Two-orbital bosons with pair exchange on the zincblende lattice at filling 2

Each site of the infinite zincblende lattice (the diamond net, with A and B sites alternating) holds any number of bosons a and b, with n = n_a + n_b. An A site (1/2 of all) has 4 neighbours, and a B site has 4 neighbours.
H = −Σ_⟨ij⟩ K_ij + Σ u_i, with K_ij = a_i†a_j + b_i†b_j + h.c. and u = 22n(n − 1) − 2(a†² + b†²)(a² + b²), to which B sites add 30n.
Bound e, the lowest energy per site at mean density ⟨n⟩ = 2.

Bounds and percentage ranges are rounded outwards (lower ends down, upper ends up). Gaps and other percentages come from the printed numbers.

Anderson's bound writes H as a sum of overlapping cluster Hamiltonians h, each at least its lowest level. A chemical potential handles the density: replacing u by v = u − 64n shifts e by −128. Each h conserves N = Σ n, so small N can be diagonalized (levels at or near the minimum are rounded down, to certified floors). For the tail of large N, h is bounded by a sum of one-site floors, since ±K_ij ≤ n_i + n_j, and (a†² + b†²)(a² + b²) ≤ n² gives u ≥ −22n + 20n² before the shift on B.
A bond, from A to B, has h = −K₁₂ + ¼v₁ + ¼v₂. For N = 0…5 the lowest levels are 0, −16.131, −25.436, −32.019, −32.2074, −28.151. For whole n the floor is 5n² − 22.5n ≥ 10n − 52.5 on A and 5n² − 15n ≥ 10n − 30 on B, so h ≥ 10N − 82.5, which is at least −22.5 from N = 6 on. So e ≥ 128 + 2 × (−32.2074) ≥ 63.585.

Trial states bound e from above. The best Gutzwiller product of one-site states that was found has n = 2 on A, and n = 2 on B. On-site energy 66 and hopping 0 give, allowing 0.001 for rounding errors, e ≤ 66.001. Products of clusters of 2 sites, holding 1/4 of the bonds, give 65.832. Those of 3 sites, holding 1/3 of the bonds, give 65.777. A pair gas starts from n = 2 everywhere, each site in its lowest state, with energy 66. Exciting a bond to the normalized first-order correction to its two sites costs Δ = 16.07, with matrix element τ = 2.337. Let ψ be the square root of a distribution that excites disjoint bonds with weight y² each, y = 0.13. As ψ ≥ 0 and no off-diagonal element of H is positive, other hops can be dropped, and a bond that is excited with probability w adds at most w(Δ − 2τ/y). The monomer–dimer recursion gives w ≥ 0.01514. With 2 bonds per site that adds at most −0.602, so e ≤ 65.398.

In the table, a cluster's bonds first have equal weights within a class, each with its share of its ends. Then each u, n and bond gets its own weight. The chemical potential is optimized for every entry. Sectors up to the listed N are certified one by one, on symmetric states, which hold the lowest level by Perron–Frobenius. A star is all the bonds at one site. An asterisk means that the tail's floor is reached, so a higher N could do better. Gaps from the reweighted bounds to 65.398 are relative to T = 1.09, the size of the retained hopping energy in the pair gas.
clusters | sites | N ≤ | states in the largest sector | e ≥ (equal) | e ≥ (reweighted) | gap | seconds
bonds | 2 | 18 | 1330 | 63.585 | 63.585 | 166% | 0.4
pairs of adjacent bonds | 3, 3 | 10 | 1547 | 64.315 | 64.572 | 76% | 0.8
stars | 5, 5 | 15 | 70556 | 64.925 | 65.141* | 24% | 100

For the stars, leaving the weights of n, of u or of the bonds unoptimized gives 65.125, 65.124 or 65.141. With all weights free, also making equivalent sites agree on every P(n) up to n = 5 gives 65.156. Thus 65.156 ≤ e ≤ 65.398, and the Gutzwiller bound is too high by 55% to 78% of T.

With the hopping scaled by s, using reweighted pairs of adjacent bonds:
s | e ≥ | Gutzwiller e ≤
1/4 | 65.913 | 66.001
1/2 | 65.648 | 66.001
3/4 | 65.202 | 66.001
5/4 | 63.766 | 65.739
3/2 | 62.799 | 65.113
2 | 60.474 | 63.299
As e is concave in s, the true hopping energy at s = 1 is at least (60.474 − 65.398)/1 = −4.924 and at most (65.398 − 65.913)/0.75 < −0.686.